3-state clock chain, with J₁, J₂ and J₃

An infinite chain has angles φ that are multiples of 120°. The energy is the sum over i of w = J₁·2cos(φᵢ − φᵢ₋₁) + J₂·2cos(φᵢ − φᵢ₋₂) + J₃·2cos(φᵢ − φᵢ₋₃). Bound the least energy per site, E₀, over all sequences, for (J₁, J₂, J₃) = (3, 1, 1), (−1, −2, 2) and (−3, 2, −1).

Only the turns φᵢ − φᵢ₋₁ matter. Write each as a digit, in units of 120°. A sequence is a walk v → v′ on 9 states, the last two symbols, and w(x) is the cost of appending x. For any function u, u(v′) − u(v) telescopes, so E₀ ≥ min [w + u(v′) − u(v)] over all steps. Any cycle's mean cost is an upper bound, and the best u reaches the minimum mean cycle.

For (3, 1, 1), no step is cheaper than appending 1 to 00, so E₀ ≥ −3 − 1 − 1 = −5. Howard's policy iteration chooses one step p from each state, at first the cheapest. It keeps the best cycle, reroutes the states that miss it, and solves u(v) = w − (cycle mean) + u(v′) along p. The next round takes the steps of least w + u(v′). The table gives each round's p, after rerouting, and its u.

v | w(0) | w(1) | w(2) | p₁ | u₁ | p₂ | u₂ | p₃ | u₃
00 | 10 | −5 | −5 | 1 | −6 | 2 | −2 | 1 | −3
01 | 4 | −5 | 1 | 1 | −3 | 1 | −1 | 1 | −3/2
02 | 4 | 1 | −5 | 2 | −6 | 2 | 0 | 2 | −3/2
10 | 7 | −5 | −2 | 1 | −6 | 1 | −3 | 1 | −3
11 | 4 | −2 | −2 | 1 | 0 | 2 | 1 | 2 | 0
12 | 7 | −2 | −5 | 2 | −6 | 2 | 0 | 2 | −3/2
20 | 7 | −2 | −5 | 2 | −9 | 2 | −2 | 2 | −3
21 | 7 | −5 | −2 | 1 | −3 | 2 | 1 | 1 | −3/2
22 | 4 | −2 | −2 | 1 | −3 | 1 | 2 | 1 | 0

Gaps are relative to the full range of the energy per site, from the minimum to the maximum mean cycle, 27/2.
Round 1: repeating (1) gives E₀ ≤ −2. The worst step, 11 → 12, gives E₀ ≥ −2 − 6 = −8, a gap of 44%.
Round 2: repeating (212) gives E₀ ≤ −3. The worst step, 21 → 11, gives E₀ ≥ −5 + 1 − 1 = −5, a gap of 15%.
Round 3: repeating (2211) gives E₀ ≤ −7/2. Take u = u₃. Then no excess Δ = w + u(v′) − u(v) + 7/2 is negative:

v | u | Δ(0) | Δ(1) | Δ(2)
00 | −3 | 27/2 | 0 | 0
01 | −3/2 | 6 | 0 | 9/2
02 | −3/2 | 6 | 9/2 | 0
10 | −3 | 21/2 | 0 | 3
11 | 0 | 9/2 | 3/2 | 0
12 | −3/2 | 9 | 3/2 | 0
20 | −3 | 21/2 | 3 | 0
21 | −3/2 | 9 | 0 | 3/2
22 | 0 | 9/2 | 0 | 3/2

Δ vanishes along 22 → 21 → 11 → 12 → 22, which repeats (1122), so E₀ = (J₂ − 2J₁ − 2J₃)/2 = −7/2. No other cycle ties. A cheapest fault, …(1122) 2 (1122)…, pays 3/2 on 22 → 22. Now vary J₂ alone. As E₀ is concave, certificates at the crossings and limits (not shown) prove the whole table.

a ground state | E₀ | range
(12) | 2J₂ − 4 | J₂ ≤ 0
(1122) | (J₂ − 8)/2 | 0 ≤ J₂ ≤ 2
(1) | −1 − J₂ | J₂ ≥ 2

For (−1, −2, 2), no step is cheaper than appending 0 to 10, so E₀ ≥ −2 − 4 − 2 = −8.

v | w(0) | w(1) | w(2) | p₁ | u₁
00 | −2 | 1 | 1 | 1 | 12
01 | −2 | 1 | 1 | 1 | 6
02 | −2 | 1 | 1 | 1 | 6
10 | −8 | 1 | 7 | 0 | 9
11 | −2 | 7 | −5 | 2 | 0
12 | 4 | −5 | 1 | 1 | 0
20 | −8 | 7 | 1 | 0 | 9
21 | 4 | 1 | −5 | 2 | 0
22 | −2 | −5 | 7 | 1 | 0

Round 1: repeating (12) gives E₀ ≤ −5. Take u = u₁. Then no excess Δ = w + u(v′) − u(v) + 5 is negative:

v | u | Δ(0) | Δ(1) | Δ(2)
00 | 12 | 3 | 0 | 0
01 | 6 | 6 | 0 | 0
02 | 6 | 6 | 0 | 0
10 | 9 | 0 | 3 | 9
11 | 0 | 12 | 12 | 0
12 | 0 | 18 | 0 | 6
20 | 9 | 0 | 9 | 3
21 | 0 | 18 | 6 | 0
22 | 0 | 12 | 0 | 12

Δ vanishes along 12 → 21 → 12, which repeats (12), so E₀ = 2J₂ − J₁ − J₃ = −5. No other cycle ties. A cheapest fault, …(12) 112 (12)…, pays 6 on 21 → 11. Now vary J₂ alone.

a ground state | E₀ | range
(12) | 2J₂ − 1 | J₂ ≤ −1
(001) | −3 | −1 ≤ J₂ ≤ 1/2
(01) | (−5 − 2J₂)/2 | J₂ ≥ 1/2

For (−3, 2, −1), no step is cheaper than appending 0 to 12, so E₀ ≥ −6 − 2 − 2 = −10.

v | w(0) | w(1) | w(2) | p₁ | u₁
00 | −4 | 2 | 2 | 0 | 0
01 | −7 | 2 | 5 | 0 | 0
02 | −7 | 5 | 2 | 0 | 0
10 | −1 | 2 | −1 | 0 | 3
11 | −7 | −1 | 8 | 0 | 0
12 | −10 | 8 | 2 | 0 | −3
20 | −1 | −1 | 2 | 0 | 3
21 | −10 | 2 | 8 | 0 | −3
22 | −7 | 8 | −1 | 0 | 0

Round 1: repeating (0) gives E₀ ≤ −4. Take u = u₁. Then no excess Δ = w + u(v′) − u(v) + 4 is negative:

v | u | Δ(0) | Δ(1) | Δ(2)
00 | 0 | 0 | 6 | 6
01 | 0 | 0 | 6 | 6
02 | 0 | 0 | 6 | 6
10 | 3 | 0 | 3 | 0
11 | 0 | 0 | 3 | 9
12 | −3 | 0 | 12 | 9
20 | 3 | 0 | 0 | 3
21 | −3 | 0 | 9 | 12
22 | 0 | 0 | 9 | 3

Δ vanishes along 00 → 00, which repeats (0), so E₀ = 2J₁ + 2J₂ + 2J₃ = −4. The only other such cycle, (0102), shares no state with it, so there is no residual entropy. Now vary J₃ alone.

a ground state | E₀ | range
(0) | 2J₃ − 2 | J₃ ≤ −1
(0102) | (J₃ − 7)/2 | −1 ≤ J₃ ≤ 0
(01) | (−7 − 2J₃)/2 | J₃ ≥ 0